A one-dimensional cluster A₄B₂ with contact forces

The real line holds four bosons A of mass 3 and two bosons B of mass 1. H = Σpᵢ²/2mᵢ + Σgᵢⱼδ(xᵢ − xⱼ) over 15 pairs (ħ = 1), where g(AA) = −4, g(AB) = −2 and g(BB) = −1. Is A₄B₂ stable, and where is the bottom E of its spectrum?

Decimal bounds, including those on the margin of stability, are rounded outwards (lower ones down, upper ones up). Percentages come from the printed bounds.

A pair of reduced mass μ has the cusp exp(−κ|x|), with κ = −μg: κ(AA) = 4 × 3/2 = 6, κ(AB) = 2 × 3/4 = 3/2 and κ(BB) = 1 × 1/2 = 1/2. So A₂ is bound at −½ × 6 × 4 = −12, AB is bound at −½ × 3/2 × 2 = −3/2 and B₂ is bound at −½ × 1/2 × 1 = −1/4.

Hall–Post: the internal kinetic energy is the sum of the pairs' relative ones with weights (mᵢ + mⱼ)/14, and each weight divides that pair's energy. That gives E ≥ −6 × 12/(3/7) − 8 × (3/2)/(2/7) − (1/4)/(1/7) = −847/4 = −211.7500.

Barta: E is at least the least Hψ/ψ of any positive ψ. The product ψ of the 15 cusps cancels every δ, and decays in each gap at the rate a = Σκ of the pairs spanning it. With vᵢ = −∂ᵢ ln ψ/mᵢ, the nine orderings up to reflection have
ordering | a | v | Hψ/ψ = −Σ½mv² | probability
AAAABB | 21, 30, 27, 12, 13/2 | −7, −3, 1, 5, 11/2, 13/2 | −649/4 | 0.2678
AAABAB | 21, 30, 27, 49/2, 13/2 | −7, −3, 1, 5/2, 6, 13/2 | −667/4 | 0.1311
AAABBA | 21, 30, 27, 49/2, 21 | −7, −3, 1, 5/2, 7/2, 7 | −685/4 | 0.0406
AABAAB | 21, 30, 61/2, 49/2, 13/2 | −7, −3, −1/2, 2, 6, 13/2 | −673/4 | 0.1161
AABABA | 21, 30, 61/2, 49/2, 21 | −7, −3, −1/2, 2, 7/2, 7 | −691/4 | 0.0359
AABBAA | 21, 30, 61/2, 30, 21 | −7, −3, −1/2, 1/2, 3, 7 | −697/4 | 0.0147
ABAAAB | 21, 49/2, 61/2, 49/2, 13/2 | −7, −7/2, −2, 2, 6, 13/2 | −667/4 | 0.1422
ABAABA | 21, 49/2, 61/2, 49/2, 21 | −7, −7/2, −2, 2, 7/2, 7 | −685/4 | 0.0220
BAAAAB | 13/2, 49/2, 61/2, 49/2, 13/2 | −13/2, −6, −2, 2, 6, 13/2 | −649/4 | 0.2296
The least value, in AABBAA, proves E ≥ −697/4 = −174.2500. The probabilities go as 1/Πa, halved for AABBAA, ABAABA and BAAAAB with no separate mirror image, and averaging with their unrounded values gives E ≤ −165.2931.

The v need not be a gradient. Squaring ∂ᵢ + mᵢvᵢ proves E ≥ −max Σ½mv² whenever the separation speeds of two neighbours, before and after their exchange, add up to at least −2g: 8 for AA, 4 for AB and 2 for BB. The optimum rounds to this, with v reversed and negated in mirror images.
ordering | v | Σ½mv²
AAAABB | −7.04, −3.04, 0.96, 4.96, 5.71, 6.71 | 165.3037
AAABAB | −6.99, −2.99, 1.01, 2.6, 5.85, 6.7 | 165.3892
AAABBA | −6.94, −2.94, 1.06, 2.61, 3.61, 6.76 | 165.3647
AABAAB | −6.94, −2.94, −0.51, 1.9, 5.9, 6.7 | 165.41585
AABABA | −6.89, −2.89, −0.5, 1.95, 3.6, 6.8 | 165.40505
AABBAA | −6.85, −2.85, −0.5, 0.5, 2.85, 6.85 | 165.385
ABAAAB | −6.89, −3.62, −2.05, 1.95, 5.95, 6.72 | 165.4508
ABAABA | −6.84, −3.61, −2, 2, 3.61, 6.84 | 165.3889
BAAAAB | −6.73, −6, −2, 2, 6, 6.73 | 165.2929
In AAAABB, for instance, AA has 2 × 4 = 8, AB has 0.75 + 3.25 = 4 with AAABAB and BB has 2 × 1 = 2. Hence E ≥ −165.4508.

For an upper bound, let the rate in a gap depend freely on the two groups that it separates: a = 20.9 for A–A₃B₂, 6.7 for B–A₄B, 30 for A₂–A₂B₂, 24.5 for AB–A₃B, 12.4 for B₂–A₄, 27.1 for A₃–AB₂ and 30.5 for A₂B–A₂B.
ordering | probability, rounded to sum to 1 | v | Σ½mv² | contacts Σga
AAAABB | 0.2619 | −209/30, −91/30, 29/30, 4.9, 5.7, 6.7 | 162.7 | −83.6 − 120 − 108.4 − 24.8 − 6.7 = −343.5
AAABAB | 0.1325 | −209/30, −91/30, 29/30, 2.6, 89/15, 6.7 | 166.6 | −83.6 − 120 − 54.2 − 49 − 13.4 = −320.2
AAABBA | 0.0425 | −209/30, −91/30, 29/30, 2.6, 3.6, 209/30 | 170.7 | −83.6 − 120 − 54.2 − 24.5 − 41.8 = −324.1
AABAAB | 0.1178 | −209/30, −91/30, −0.5, 2, 89/15, 6.7 | 168.0 | −83.6 − 60 − 61 − 98 − 13.4 = −316
AABABA | 0.0377 | −209/30, −91/30, −0.5, 2, 3.6, 209/30 | 172.0 | −83.6 − 60 − 61 − 49 − 41.8 = −295.4
AABBAA | 0.0154 | −209/30, −91/30, −0.5, 0.5, 91/30, 209/30 | 173.5 | −83.6 − 60 − 30.5 − 60 − 83.6 = −317.7
ABAAAB | 0.1442 | −209/30, −3.6, −2, 2, 89/15, 6.7 | 166.5 | −41.8 − 49 − 122 − 98 − 13.4 = −324.2
ABAABA | 0.0231 | −209/30, −3.6, −2, 2, 3.6, 209/30 | 170.6 | −41.8 − 49 − 122 − 49 − 41.8 = −303.6
BAAAAB | 0.2249 | −6.7, −89/15, −2, 2, 89/15, 6.7 | 162.5 | −13.4 − 98 − 122 − 98 − 13.4 = −344.8
The unrounded entries give E ≤ −165.3311, and sums of 3, 8 and 24 such functions, which lack in–out correlation between identical particles, give −165.3328, −165.3344 and −165.3379 (0.41 s).

Against E ≤ −165.3379, relative gaps are 28% for Hall–Post, 5.4% for Barta and 0.012% for the unrounded v, whose bound is −165.3572 (10 ms). Uncertified, the optimum's multipliers (and the trial state) give probability 0.259 (0.262) to AAAABB, 0.222 (0.224) to BAAAAB and 0.145 (0.144) to ABAAAB, the trial state's three likeliest orderings, while ⟨δ⟩ is 10.44 (10.44) for AA, 4.80 (4.80) for AB and 3.27 (3.27) for BB.

The same bound on the fragments gives thresholds of at least −141.0322 for B + A₄B, −481/4 for B₂ + A₄, at least −74.5609 for A + A₃B₂, at least −61.5169 for AB + A₃B, −52 for A₃ + AB₂, at least −36.7747 for A₂ + A₂B₂ and at least −35.0122 for A₂B + A₂B. So A₄B₂ is stable, by at least 24.3057, or about 15% of |E|.